Rotating before bounding: eight Majorana fermions with seven couplings

The γᵢ are Hermitian, with γᵢγⱼ + γⱼγᵢ = 2δᵢⱼ, and act on 16 states, of both fermion parities. A string is a Hermitian product such as iγ₁γ₂, and squares to 1. Enclose the lowest eigenvalue E₀ of
  (a) H = 2iγ₂γ₃ − 2γ₁γ₂γ₃γ₆ − 2γ₁γ₃γ₄γ₈ + 2γ₂γ₃γ₄γ₅ − 3γ₂γ₃γ₇γ₈ − 3γ₂γ₅γ₇γ₈ + 3γ₄γ₅γ₆γ₇
  (b) H = iγ₂γ₃ + γ₁γ₂γ₃γ₆ − γ₁γ₃γ₄γ₈ + γ₂γ₃γ₄γ₅ + γ₂γ₃γ₇γ₈ − γ₂γ₅γ₇γ₈ − γ₄γ₅γ₆γ₇
  (c) H = iγ₂γ₃ + γ₁γ₂γ₃γ₆ + γ₁γ₃γ₄γ₈ + γ₂γ₃γ₄γ₅ − γ₂γ₃γ₇γ₈ + γ₂γ₅γ₇γ₈ + γ₄γ₅γ₆γ₇

Bounds, including intermediate ones, are rounded outwards (lower ones down, upper ones up). Percentages come from the rounded numbers as printed.

(a) A sum Σ aP of mutually anticommuting strings squares to Σ a², so it is at least −√(Σ a²). Splitting the terms into such groups,
  2iγ₂γ₃ − 2γ₁γ₃γ₄γ₈ − 3γ₂γ₅γ₇γ₈ ≥ −√(4 + 4 + 9) = −√17
  3γ₄γ₅γ₆γ₇ − 3γ₂γ₃γ₇γ₈ ≥ −√(9 + 9) = −3√2
  2γ₂γ₃γ₄γ₅ − 2γ₁γ₂γ₃γ₆ ≥ −4 (term by term)
and E₀ ≥ −4 − 3√2 − √17 ≥ −12.3658.

A unitary U = exp(iθG/2) keeps the spectrum but changes this bound, so G and θ can be chosen to improve it. A string P that anticommutes with G becomes U†PU = cP + i·sPG, where c = cos θ and s = sin θ. G = iγ₁γ₂γ₃γ₄γ₅γ₇ with c = 0.96, s = 0.28 sends
  −2γ₁γ₂γ₃γ₆ → −1.92γ₁γ₂γ₃γ₆ + 0.56γ₄γ₅γ₆γ₇, −2γ₁γ₃γ₄γ₈ → −1.92γ₁γ₃γ₄γ₈ − 0.56γ₂γ₅γ₇γ₈, −3γ₂γ₃γ₇γ₈ → −2.88γ₂γ₃γ₇γ₈ + 0.84γ₁γ₄γ₅γ₈, −3γ₂γ₅γ₇γ₈ → −2.88γ₂γ₅γ₇γ₈ + 0.84γ₁γ₃γ₄γ₈, 3γ₄γ₅γ₆γ₇ → 2.88γ₄γ₅γ₆γ₇ + 0.84γ₁γ₂γ₃γ₆
and gives H′ = 2iγ₂γ₃ − 1.08γ₁γ₂γ₃γ₆ + 3.44γ₄γ₅γ₆γ₇ − 1.08γ₁γ₃γ₄γ₈ − 3.44γ₂γ₅γ₇γ₈ + 2γ₂γ₃γ₄γ₅ − 2.88γ₂γ₃γ₇γ₈ + 0.84γ₁γ₄γ₅γ₈.

Grouping again,
  2iγ₂γ₃ − 1.08γ₁γ₃γ₄γ₈ − 3.44γ₂γ₅γ₇γ₈ ≥ −4.124
  2γ₂γ₃γ₄γ₅ ≥ −2
  −1.08γ₁γ₂γ₃γ₆ + 0.84γ₁γ₄γ₅γ₈ ≥ −1.369
  3.44γ₄γ₅γ₆γ₇ − 2.88γ₂γ₃γ₇γ₈ ≥ −4.487
so E₀ ≥ −11.98.

For an upper bound, use the original H and start from the state with iγ₂γ₃ = iγ₄γ₅ = −1, iγ₁γ₆ = iγ₇γ₈ = 1. Apply U in turn for
  G = γ₁γ₂γ₄γ₈, c₁ = 21/29, s₁ = 20/29
  G = iγ₂γ₃γ₄γ₅γ₆γ₈, c₂ = 4/5, s₂ = 3/5
  G = γ₃γ₅γ₇γ₈, c₃ = 40/41, s₃ = −9/41
Only products of the fixed strings have nonzero means in the starting state, so ⟨iγ₂γ₃⟩ = −c₁c₃ − s₁s₂s₃ = −732/1189, ⟨γ₁γ₂γ₃γ₆⟩ = ⟨γ₂γ₃γ₇γ₈⟩ = c₂c₃ = 32/41, ⟨γ₁γ₃γ₄γ₈⟩ = s₁c₂ = 16/29, ⟨γ₂γ₃γ₄γ₅⟩ = −1, ⟨γ₂γ₅γ₇γ₈⟩ = s₁s₂c₃ − c₁s₃ = 669/1189, ⟨γ₄γ₅γ₆γ₇⟩ = −s₂ = −3/5. This gives ⟨H⟩ = 2·(−732/1189) − 2·(32/41) − 2·(16/29) + 2·(−1) − 3·(32/41) − 3·(669/1189) + 3·(−3/5) ≤ −11.7251.

Hence −11.98 ≤ E₀ ≤ −11.7251, a gap of 2.2% of the trial energy's depth below the spectrum's mean (at 0). Numerically (uncertified) E₀ ≈ −11.7769, so the lower bound has 80% of the slack.

(b) Grouping the terms,
  iγ₂γ₃ − γ₁γ₃γ₄γ₈ − γ₂γ₅γ₇γ₈ ≥ −√(1 + 1 + 1) = −√3
  −γ₄γ₅γ₆γ₇ + γ₂γ₃γ₇γ₈ ≥ −√(1 + 1) = −√2
  γ₂γ₃γ₄γ₅ + γ₁γ₂γ₃γ₆ ≥ −2 (term by term)
and E₀ ≥ −2 − √2 − √3 ≥ −5.1463.

G = iγ₁γ₂γ₃γ₄γ₅γ₇ with c = 0.6, s = −0.8 sends
  γ₁γ₂γ₃γ₆ → 0.6γ₁γ₂γ₃γ₆ + 0.8γ₄γ₅γ₆γ₇, −γ₁γ₃γ₄γ₈ → −0.6γ₁γ₃γ₄γ₈ + 0.8γ₂γ₅γ₇γ₈, γ₂γ₃γ₇γ₈ → 0.6γ₂γ₃γ₇γ₈ + 0.8γ₁γ₄γ₅γ₈, −γ₂γ₅γ₇γ₈ → −0.6γ₂γ₅γ₇γ₈ − 0.8γ₁γ₃γ₄γ₈, −γ₄γ₅γ₆γ₇ → −0.6γ₄γ₅γ₆γ₇ + 0.8γ₁γ₂γ₃γ₆
and gives H′ = iγ₂γ₃ + 1.4γ₁γ₂γ₃γ₆ + 0.2γ₄γ₅γ₆γ₇ − 1.4γ₁γ₃γ₄γ₈ + 0.2γ₂γ₅γ₇γ₈ + γ₂γ₃γ₄γ₅ + 0.6γ₂γ₃γ₇γ₈ + 0.8γ₁γ₄γ₅γ₈.

Grouping again,
  iγ₂γ₃ − 1.4γ₁γ₃γ₄γ₈ + 0.2γ₂γ₅γ₇γ₈ ≥ −1.733
  γ₂γ₃γ₄γ₅ ≥ −1
  1.4γ₁γ₂γ₃γ₆ + 0.8γ₁γ₄γ₅γ₈ ≥ −1.613
  0.2γ₄γ₅γ₆γ₇ + 0.6γ₂γ₃γ₇γ₈ ≥ −0.633
so E₀ ≥ −4.979.

For an upper bound, use the original H and start from the state with iγ₂γ₃ = iγ₄γ₅ = iγ₁γ₆ = iγ₇γ₈ = −1. Apply U in turn for
  G = γ₁γ₂γ₄γ₈, c₁ = 21/29, s₁ = 20/29
  G = iγ₂γ₃γ₄γ₅γ₆γ₈, c₂ = 15/17, s₂ = 8/17
Then ⟨iγ₂γ₃⟩ = −c₁ = −21/29, ⟨γ₁γ₂γ₃γ₆⟩ = ⟨γ₂γ₃γ₇γ₈⟩ = −c₂ = −15/17, ⟨γ₁γ₃γ₄γ₈⟩ = s₁c₂ = 300/493, ⟨γ₂γ₃γ₄γ₅⟩ = −1, ⟨γ₂γ₅γ₇γ₈⟩ = s₁s₂ = 160/493, ⟨γ₄γ₅γ₆γ₇⟩ = s₂ = 8/17. This gives ⟨H⟩ = −21/29 − 15/17 − 300/493 − 1 − 15/17 − 160/493 − 8/17 = −2412/493 ≤ −4.8924.

Hence −4.979 ≤ E₀ ≤ −4.8924, a gap of 1.8% of the trial energy's depth below the spectrum's mean (at 0). Numerically E₀ ≈ −4.9349, so the lower bound has 51% of the slack.

(c) Grouping the terms,
  iγ₂γ₃ + γ₁γ₃γ₄γ₈ + γ₂γ₅γ₇γ₈ ≥ −√(1 + 1 + 1) = −√3
  γ₄γ₅γ₆γ₇ − γ₂γ₃γ₇γ₈ ≥ −√(1 + 1) = −√2
  γ₂γ₃γ₄γ₅ + γ₁γ₂γ₃γ₆ ≥ −2 (term by term)
and E₀ ≥ −2 − √2 − √3 ≥ −5.1463.

G = iγ₁γ₃γ₅γ₆γ₇γ₈ with c = 0.6, s = −0.8 sends
  iγ₂γ₃ → (3i/5)γ₂γ₃ + (4i/5)γ₁γ₂γ₅γ₆γ₇γ₈, γ₁γ₂γ₃γ₆ → 0.6γ₁γ₂γ₃γ₆ − 0.8γ₂γ₅γ₇γ₈, γ₁γ₃γ₄γ₈ → 0.6γ₁γ₃γ₄γ₈ + 0.8γ₄γ₅γ₆γ₇, −γ₂γ₃γ₇γ₈ → −0.6γ₂γ₃γ₇γ₈ + 0.8γ₁γ₂γ₅γ₆, γ₂γ₅γ₇γ₈ → 0.6γ₂γ₅γ₇γ₈ + 0.8γ₁γ₂γ₃γ₆, γ₄γ₅γ₆γ₇ → 0.6γ₄γ₅γ₆γ₇ − 0.8γ₁γ₃γ₄γ₈
and gives H′ = (3i/5)γ₂γ₃ + (4i/5)γ₁γ₂γ₅γ₆γ₇γ₈ + 1.4γ₁γ₂γ₃γ₆ − 0.2γ₂γ₅γ₇γ₈ − 0.2γ₁γ₃γ₄γ₈ + 1.4γ₄γ₅γ₆γ₇ + γ₂γ₃γ₄γ₅ − 0.6γ₂γ₃γ₇γ₈ + 0.8γ₁γ₂γ₅γ₆.

Grouping again,
  (3i/5)γ₂γ₃ + 0.8γ₁γ₂γ₅γ₆ − 0.2γ₁γ₃γ₄γ₈ ≥ −1.02
  γ₂γ₃γ₄γ₅ ≥ −1
  1.4γ₁γ₂γ₃γ₆ + 1.4γ₄γ₅γ₆γ₇ + (4i/5)γ₁γ₂γ₅γ₆γ₇γ₈ ≥ −2.136
  −0.6γ₂γ₃γ₇γ₈ − 0.2γ₂γ₅γ₇γ₈ ≥ −0.633
so E₀ ≥ −4.789.

For an upper bound, use the original H and start from the state with iγ₂γ₃ = iγ₄γ₅ = iγ₁γ₆ = −1, iγ₇γ₈ = 1. Apply U in turn for
  G = γ₁γ₂γ₄γ₈, c₁ = 21/29, s₁ = −20/29
  G = γ₃γ₅γ₇γ₈, c₂ = 24/25, s₂ = 7/25
Then ⟨iγ₂γ₃⟩ = −c₁c₂ = −504/725, ⟨γ₁γ₂γ₃γ₆⟩ = −c₂ = −24/25, ⟨γ₁γ₃γ₄γ₈⟩ = s₁ = −20/29, ⟨γ₂γ₃γ₄γ₅⟩ = −1, ⟨γ₂γ₃γ₇γ₈⟩ = c₂ = 24/25, ⟨γ₂γ₅γ₇γ₈⟩ = −c₁s₂ = −147/725, ⟨γ₄γ₅γ₆γ₇⟩ = 0. This gives ⟨H⟩ = −504/725 − 24/25 − 20/29 − 1 − 24/25 − 147/725 = −3268/725 ≤ −4.5075.

Hence −4.789 ≤ E₀ ≤ −4.5075, a gap of 6.2% of the trial energy's depth below the spectrum's mean (at 0). Numerically E₀ ≈ −4.5915, so the lower bound has 70% of the slack.